Ground-state phase diagram of the hard-core lattice gas on the triangular lattice

The infinite triangular lattice consists of the integer points (x, y), with metric R² = x² + xy + y². Each site has an occupation n = 0 or 1, and H = Σ V nᵢnⱼ − Σ μ nᵢ, counting each pair once, with couplings labelled by symmetry class. No two particles may form a pair of class 1 or 2.

class | R² | example | pairs per site
1 | 1 | (0,0) to (1,0) | 3
2 | 3 | (0,0) to (1,1) | 3
3 | 4 | (0,0) to (2,0) | 3
5 | 9 | (0,0) to (3,0) | 3

Bound the ground-state energy per site, E₀, for all real V₃, V₅ and μ.

With spatial averages θ = ⟨n⟩ and P = ⟨nᵢnⱼ⟩, the energy per site is E = −μθ + 3V₃P₃ + 3V₅P₅. An inequality that holds in every state of a small cluster can be averaged over all the cluster's symmetry images. That makes it a linear constraint on these moments in any configuration, periodic or not. Below, a, b, c, … are the values on a cluster's sites, in order, and brackets give the classes of their pairs.

On the straight row a (0,0), b (1,0), c (3,0) [ab excluded; bc in class 3; ac in 5], the integer N = a+b−c has ⟨N⟩ = θ and ⟨N²⟩ = 3θ − 2P₃ − 2P₅, so N(N−1) ≥ 0 gives L₁ = θ − P₃ − P₅ ≥ 0.
On the centred hexagon a (1,0), b (2,0), c (0,1), d (1,1), e (2,1), f (0,2), g (1,2) [ab, ac, ad, ae, af, bc, bd, be, bg, cd, cf, cg, de, df, dg, ef, eg, fg excluded; ag, bf, ce in 3], N = a+b+c+d+e+f+g has ⟨N⟩ = 7θ and ⟨N²⟩ = 7θ + 6P₃, so (N−1)(N−2) ≥ 0 gives L₂ = 1 − 7θ + 3P₃ ≥ 0.
On a (1,−1), b (2,−1), c (0,0), d (1,0), e (2,0), f (0,1), g (1,1), k (2,1), l (0,2), m (1,2), add these lines, whose means follow the arrows:
  a + m − 2(b + c + d + e + f + g + k + l) → −14θ
  2(bf + bk + ce + cl + el + fk) − (ag + dm) → 10P₃
  −4am → −4P₅
  2(bl + ck) − (ak + al + bm + cm) → 0, in a further class 4, with R² = 7
Over 28 allowed states the least sum is −2, so L₃ = 1 − 7θ + 5P₃ − 2P₅ ≥ 0.
On a (0,−1), b (1,−1), c (2,−1), d (−1,0), e (0,0), f (1,0), g (2,0), k (−1,1), l (0,1), m (1,1), o (2,1), p (−1,2), r (0,2), add:
  −(b + e + f + l + m) → −5θ
  bm → P₃
  −(ar + cp + dg + ko) → −4P₅
  bo − gk → 0, in class 4
Over 74 allowed states the least sum is −1, so L₄ = 1 − 5θ + P₃ − 4P₅ ≥ 0.

These, with the obvious P₃ ≥ 0 and P₅ ≥ 0, enclose a polytope with 5 vertices. As E is linear, its least value at a vertex bounds E₀ from below.

vertex | k with Lₖ = 0 | θ | P₃ | P₅ | E
I | 1 | 0 | 0 | 0 | 0
II | 1, 2, 4 | 1/4 | 1/4 | 0 | (3V₃ − μ)/4
III | 2, 3, 4 | 1/6 | 1/18 | 1/18 | (V₃ + V₅ − μ)/6
IV | 2, 3 | 1/7 | 0 | 0 | −μ/7
V | 1, 3, 4 | 1/9 | 0 | 1/9 | (3V₅ − μ)/9

Periodic structures realize these:
I: the empty lattice.
II: particles only at (0,0), with periods (2,0), (0,2) (4-site 2×2 cell).
III: particles only where 2x − y ≡ 0 mod 6 (6-site cell).
IV: particles only where 2x − y ≡ 0 mod 7 (7-site √7×√7 cell).
V: particles only at (0,0), with periods (3,0), (0,3) (9-site 3×3 cell).

As all 5 are realized, the bound is always exact. A realized vertex is a ground state wherever no adjacent vertex (in brackets) is lower:
I: 3V₃ ≥ μ (II), μ ≤ 0 (IV), 3V₅ ≥ μ (V).
II: μ ≥ 3V₃ (I), 2V₅ + μ ≥ 7V₃ (III), μ ≥ 7V₃ (IV), 12V₅ + 5μ ≥ 27V₃ (V).
III: 7V₃ ≥ 2V₅ + μ (II), μ ≥ 7V₃ + 7V₅ (IV), 3V₅ + μ ≥ 3V₃ (V).
IV: μ ≥ 0 (I), 7V₃ ≥ μ (II), 7V₃ + 7V₅ ≥ μ (III), 21V₅ + 2μ ≥ 0 (V).
V: μ ≥ 3V₅ (I), 27V₃ ≥ 12V₅ + 5μ (II), 3V₃ ≥ 3V₅ + μ (III), 21V₅ + 2μ ≤ 0 (IV).

The last table starts from the box in which each moment has its own range, and admits the Lₖ by cluster size. It counts the region's vertices and those that a structure realizes. The searches whose results were kept took 0.09 s, with candidate clusters and inequalities already listed.

inequalities | vertices | realized | relative volume
none | 8 | 1 | 1360
up to 3 sites | 4 | 1 | 227
up to 7 sites | 4 | 3 | 1.16
up to 10 sites | 5 | 4 | 1.06
up to 13 sites | 5 | 5 | 1.00